The mixture A₁₀B₄ in a two-dimensional trap, with Gaussian forces

Ten bosons A of mass 2 and four bosons B of mass 3 move in ℝ², each with p²/2m + ½mx² (ħ = ω = 1). A pair at distance r has V = 0 for AA, V = 0.2 exp(−r²/2.25) for AB and V = −0.2 exp(−r²/2.25) for BB. E is the ground-state energy.

Bounds, including those on the pairs' levels, are rounded outwards (lower ones down, upper ones up). The gap and percentages come from the printed numbers.

The total mass is 20 + 12 = 32. Post's identity makes H − 1 a sum of pair terms ½wp² + ½kr² + V, with k = mm′/32 and w = (m + m′)²/(32mm′). Bazley's projection certifies their levels.
pair | number | k | w | √(wk) | first order | level ≥
AA | 45 | 1/8 | 1/8 | 0.1250 | 0.1250 + 0 | 0.1250
AB | 40 | 3/16 | 25/192 | 0.1563 | 0.1563 + 0.1459 | 0.2962
BB | 6 | 9/32 | 1/8 | 0.1875 | 0.1875 − 0.1543 | 0.0301
So E ≥ 1 + 45 × 0.1250 + 40 × 0.2962 + 6 × 0.0301 = 18.6536.

The internal kinetic energy of A₁₀ and B₄ can be reshared, since any normalized mix of pᵢ − P/N, pⱼ − P′/N′ and two species' relative momentum is conjugate to r, with P and P′ their total momenta. A share s from N bosons of total mass M gives like pairs w = 4s/M, and n unlike pairs √w = Σ√(s(N − 1)²/Mn) + √((M + M′)²/32MM′n). A gives 0.76 (was 5/8) to AA and 0.24 (was 3/8) to AB; B gives 0.39 (was 5/8) to AB and 0.61 (was 3/8) to BB (0.29 s to optimize).
pair | w, rounded down | √(wk) | first order | level ≥
AA | 0.76 × 1/5 ≥ 0.15200 | 0.1378 | 0.1378 + 0 | 0.1378
AB | [√(0.24 × 81/800) + √(0.39 × 3/160) + √(1/300)]² ≥ 0.089480 | 0.1295 | 0.1295 + 0.1530 | 0.2763
BB | 0.61 × 1/3 ≥ 0.20333 | 0.2391 | 0.2391 − 0.1451 | 0.0908
Now E ≥ 1 + 45 × 0.1378 + 40 × 0.2763 + 6 × 0.0908 = 18.7978.

From above take exp(−½Σar²), with a = 0.127 for AA, 0.137 for AB and 0.347 for BB. A pair has ⟨r²⟩ = R and ⟨exp(−r²/2.25)⟩ = (1 + R/2.25)^(−1), where R is its resistance in a network of conductances a. Modes within A have stiffness 10 × 0.127 + 4 × 0.137 = 1.818 and within B have stiffness 10 × 0.137 + 4 × 0.347 = 2.758. Energies are rounded up.
pair | R | (1/2)a(1/m + 1/m′) | (1/2)kR | ⟨V⟩ | all such pairs
AA | 2/1.818 ≈ 1.1001 | 0.063500 | 0.068757 | 0 | 5.951565
AB | (9/10)/1.818 + (3/4)/2.758 + 1/5.480 ≈ 0.94947 | 0.057084 | 0.089013 | 0.140649 | 11.469840
BB | 2/2.758 ≈ 0.725163 | 0.115667 | 0.101977 | −0.151252 | 0.398352
With the centre of mass, E ≤ 18.8198.

So 18.7978 ≤ E ≤ 18.8198. The gap 0.0220 is 0.34% of the trial state's Σ|⟨V⟩| = 6.53, and resharing closed 87% of Post's. Gaussians of the unrounded widths overshoot the reshared levels by totals of 0.0019 for AA, 0.0193 for AB and 0.0007 for BB, leaving 0.0001 for the trial state's extra kinetic energy and rounding. Repulsion wins, as E is above the free 14.

Changing only AB gives:
V for AB | A's share to AB | Post | reshared | upper
−0.2 exp(−r²/2.25) | 0.48 | 7.033 | 7.093 | 7.102
0.1 exp(−r²/2.25) | 0.31 | 15.917 | 15.968 | 15.976
0.4 exp(−r²/2.25) | 0.11 | 23.613 | 24.084 | 24.279